Order of two Bloch levels at X in a tetragonal lattice with space group P4̄c2

A particle in the infinite continuum has H = −∇² + V, with

V = −0.1 C₁ − 0.3 C₂ + 0.2 C₃
C₁ = cos x + cos y
C₂ = sin x sin y sin z
C₃ = cos x sin 2z − cos y sin 2z

The coordinates are the phases bᵢ·r of the cell's reciprocal basis, so ∇² = ∂x² + ∂y² + 0.75∂z², with energies in units of ħ²b₁²/2m. Reciprocal vectors G = (h, j, l) have integer entries, and |G|² = h² + j² + 0.75l².

At Bloch vector k = (1/2, 0, 0), sector A is odd under (x, y, z) → (−x, −y, z) and (−x, y, z + π). Sector B is even under (−x, y, z + π) and (x, −y, z + π). Bound their lowest levels, E_A and E_B, and Δ = E_B − E_A.

Bounds are rounded outwards (lower ones down, upper ones up). Percentages and bounds on Δ come from the printed numbers.

Term by term V ≥ −(0.1×2 + 0.3×1 + 0.2×2) = −0.9, and subdividing the cell proves V ≥ v = −0.408.

Sector A has symmetrized waves of kinetic energy 0.25, 1.25, 2, …, of which 14 are needed.

function | kinetic energy t | mean square
f₁ = sin(x/2) | 0.25 | 1/2
f₂ = sin(x/2) cos y | 1.25 | 1/4
f₃ = cos(x/2) sin y sin z | 2 | 1/8
f₄ = sin(3x/2) | 2.25 | 1/2
f₅ = sin(3x/2) cos y | 3.25 | 1/4
f₆ = sin(x/2) sin 2z | 3.25 | 1/4
f₇ = cos(3x/2) sin y sin z | 4 | 1/8
f₈ = sin(x/2) cos 2y | 4.25 | 1/4
f₉ = sin(x/2) cos y sin 2z | 4.25 | 1/8
f₁₀ = cos(x/2) sin 2y sin z | 5 | 1/8
f₁₁ = sin(3x/2) sin 2z | 5.25 | 1/4
f₁₂ = sin(3x/2) cos y sin 2z | 6.25 | 1/8
f₁₃ = cos(3x/2) sin 2y sin z | 7 | 1/8
f₁₄ = sin(x/2) cos 2y sin 2z | 7.25 | 1/8

C₁f₁ = −(1/2) f₁ + f₂ + (1/2) f₄
C₂f₁ = (1/2) f₃ − (1/2) f₇
C₃f₁ = −(1/2) f₆ − f₉ + (1/2) f₁₁
Vf₁ = 0.05 f₁ − 0.1 f₂ − 0.15 f₃ − 0.05 f₄ − 0.1 f₆ + 0.15 f₇ − 0.2 f₉ + 0.1 f₁₁
C₁f₂ = (1/2) f₁ − (1/2) f₂ + (1/2) f₅ + (1/2) f₈
C₂f₂ = (1/4) f₁₀ − (1/4) f₁₃
C₃f₂ = −(1/2) f₆ − (1/2) f₉ + (1/2) f₁₂ − (1/2) f₁₄
Vf₂ = −0.05 f₁ + 0.05 f₂ − 0.05 f₅ − 0.1 f₆ − 0.05 f₈ − 0.1 f₉ − 0.075 f₁₀ + 0.1 f₁₂ + 0.075 f₁₃ − 0.1 f₁₄

So f₁ has energy θ = 0.25 + 0.05 = 0.3, and squared couplings (after normalization) w₂ = 0.1²/2 = 0.005, w₃ = 0.15²/4 = 0.005625, w₄ = 0.05² = 0.0025, w₆ = 0.1²/2 = 0.005, w₇ = 0.15²/4 = 0.005625, w₉ = 0.2²/4 = 0.01 and w₁₁ = 0.1²/2 = 0.005. Orthogonal to f₁ and f₂, H ≥ t + v ≥ 2 − 0.408 = 1.592. So E = 0.2809 is a lower bound if the Schur complement of H − E on f₁ and f₂ is nonnegative. Each other function lowers that by at most the product of its couplings over t + v − E, which leaves 1/2 × [[a, b], [b, c]], with
a = 0.0191 − 0.005625/1.3111 − 0.0025/1.5611 − 0.005/2.5611 − 0.005625/3.3111 − 0.01/3.5611 − 0.005/4.5611 ≥ 0.00565
c = 0.50955 − 0.00625/2.5611 − 0.00375/3.5611 − (9/6400)/4.3111 − 0.0025/5.5611 − (9/6400)/6.3111 − 0.0025/6.5611 ≥ 0.50467
|b| = |−0.05 − 0.005/2.5611 − 0.005/3.5611| ≤ 0.05336
As a > 0 and ac ≥ b², E_A ≥ 0.2809. From above, f₁ + u f₂ has energy (0.3 − 0.1 u + 0.65 u²)/(1 + 0.5 u²), and u = 0.1 gives E_A ≤ 0.2951.

Sector B starts at t = 0.25, 1.25, 2, …, of which 14 are needed.

function | t | mean square
g₁ = cos(x/2) | 0.25 | 1/2
g₂ = cos(x/2) cos y | 1.25 | 1/4
g₃ = sin(x/2) sin y sin z | 2 | 1/8
g₄ = cos(3x/2) | 2.25 | 1/2
g₅ = cos(3x/2) cos y | 3.25 | 1/4
g₆ = cos(x/2) sin 2z | 3.25 | 1/4
g₇ = sin(3x/2) sin y sin z | 4 | 1/8
g₈ = cos(x/2) cos 2y | 4.25 | 1/4
g₉ = cos(x/2) cos y sin 2z | 4.25 | 1/8
g₁₀ = sin(x/2) sin 2y sin z | 5 | 1/8
g₁₁ = cos(3x/2) sin 2z | 5.25 | 1/4
g₁₂ = cos(3x/2) cos y sin 2z | 6.25 | 1/8
g₁₃ = sin(3x/2) sin 2y sin z | 7 | 1/8
g₁₄ = cos(x/2) cos 2y sin 2z | 7.25 | 1/8

C₁g₁ = (1/2) g₁ + g₂ + (1/2) g₄
C₂g₁ = (1/2) g₃ + (1/2) g₇
C₃g₁ = (1/2) g₆ − g₉ + (1/2) g₁₁
Vg₁ = −0.05 g₁ − 0.1 g₂ − 0.15 g₃ − 0.05 g₄ + 0.1 g₆ − 0.15 g₇ − 0.2 g₉ + 0.1 g₁₁
C₁g₂ = (1/2) g₁ + (1/2) g₂ + (1/2) g₅ + (1/2) g₈
C₂g₂ = (1/4) g₁₀ + (1/4) g₁₃
C₃g₂ = −(1/2) g₆ + (1/2) g₉ + (1/2) g₁₂ − (1/2) g₁₄
Vg₂ = −0.05 g₁ − 0.05 g₂ − 0.05 g₅ − 0.1 g₆ − 0.05 g₈ + 0.1 g₉ − 0.075 g₁₀ + 0.1 g₁₂ − 0.075 g₁₃ − 0.1 g₁₄

Here θ = 0.25 − 0.05 = 0.2, and w₂ = 0.1²/2 = 0.005, w₃ = 0.15²/4 = 0.005625, w₄ = 0.05² = 0.0025, w₆ = 0.1²/2 = 0.005, w₇ = 0.15²/4 = 0.005625, w₉ = 0.2²/4 = 0.01 and w₁₁ = 0.1²/2 = 0.005. Keeping g₁ and g₂, with E = 0.1828 below 2 − 0.408:
a = 0.0172 − 0.005625/1.4092 − 0.0025/1.6592 − 0.005/2.6592 − 0.005625/3.4092 − 0.01/3.6592 − 0.005/4.6592 ≥ 0.00436
c = 0.5086 − 0.00625/2.6592 − 0.00375/3.6592 − (9/6400)/4.4092 − 0.0025/5.6592 − (9/6400)/6.4092 − 0.0025/6.6592 ≥ 0.50386
|b| = |−0.05 + 0.005/2.6592 + 0.005/3.6592| ≤ 0.04676
As a > 0 and ac ≥ b², E_B ≥ 0.1828. From above, g₁ + u g₂ has energy (0.2 − 0.1 u + 0.6 u²)/(1 + 0.5 u²), and u = 0.1 gives E_B ≤ 0.1951.

So far −0.1123 ≤ Δ ≤ −0.0858, which already puts B lower. Now let P project on a sector's n functions of least kinetic energy, listed above or not. Ritz's upper bound ignores the rest. Schur's lower bound keeps the couplings to them, but lowers V to −0.408 among them. Aronszajn's lowers W = V + 0.408 ≥ 0 to WP(PWP)⁻¹PW, and also bounds the second level, which Temple's inequality needs.

sector | n | Ritz (upper) | Schur | Aronszajn | Temple | (upper − best lower)/splitting | time
A | 1 | 0.300 | 0.277 | 0.278 | 0.230 | 22% | 4 ms
A | 4 | 0.2917 | 0.2816 | 0.2820 | 0.2615 | 9.9% | 4 ms
A | 10 | 0.2869 | 0.2826 | 0.2827 | 0.2707 | 4.3% | 5 ms
A | 23 | 0.283079 | 0.283062 | 0.283062 | 0.282942 | 0.017% | 6 ms
A | 54 | 0.2830655 | 0.2830634 | 0.2830634 | 0.2830384 | 0.0021% | 11 ms
A | 126 | 0.28306350 | 0.28306349 | 0.28306349 | 0.28306348 | 1.0×10⁻⁵% | 34 ms
B | 1 | 0.200 | 0.179 | 0.180 | 0.141 | 20% | 4 ms
B | 4 | 0.1921 | 0.1838 | 0.1840 | 0.1657 | 8.2% | 4 ms
B | 10 | 0.1880 | 0.1844 | 0.1845 | 0.1741 | 3.6% | 5 ms
B | 23 | 0.184785 | 0.184771 | 0.184771 | 0.184674 | 0.014% | 6 ms
B | 54 | 0.1847739 | 0.1847722 | 0.1847723 | 0.1847526 | 0.0016% | 12 ms

Hence −0.09829120 ≤ Δ ≤ −0.09828959, and B is lower. Among all the levels at this k (uncertified), E_A is band 2 and E_B is band 1.

First-order perturbation theory gives Δ = −0.1. Second order gives 0.3 − 0.005/1 − 0.005625/1.75 − 0.0025/2 − 0.005/3 − 0.005625/3.75 − 0.01/4 − 0.005/5 ≈ 0.28387 for A, which is provably too high, by about 0.82% of |Δ|. For B it gives 0.2 − 0.005/1 − 0.005625/1.75 − 0.0025/2 − 0.005/3 − 0.005625/3.75 − 0.01/4 − 0.005/5 ≈ 0.18387, which is provably too low, by about 0.92% of |Δ|.

Against E_A ≈ 0.283063, at n = 10 the Ritz value, 0.286875, is 0.003812 too high and the Schur bound, 0.282621, is 0.000442 too low. The omitted part of the state has mean kinetic energy 4.5 and mean potential 0.03 (uncertified), where the bound assumes −0.408. Giving every omitted function the least of their kinetic energies, 4.25, makes the Schur bound 0.282308, which multiplies its error by 1.7. Using the floor −0.9 instead makes the Schur bound 0.281981, which multiplies its error by 2.4.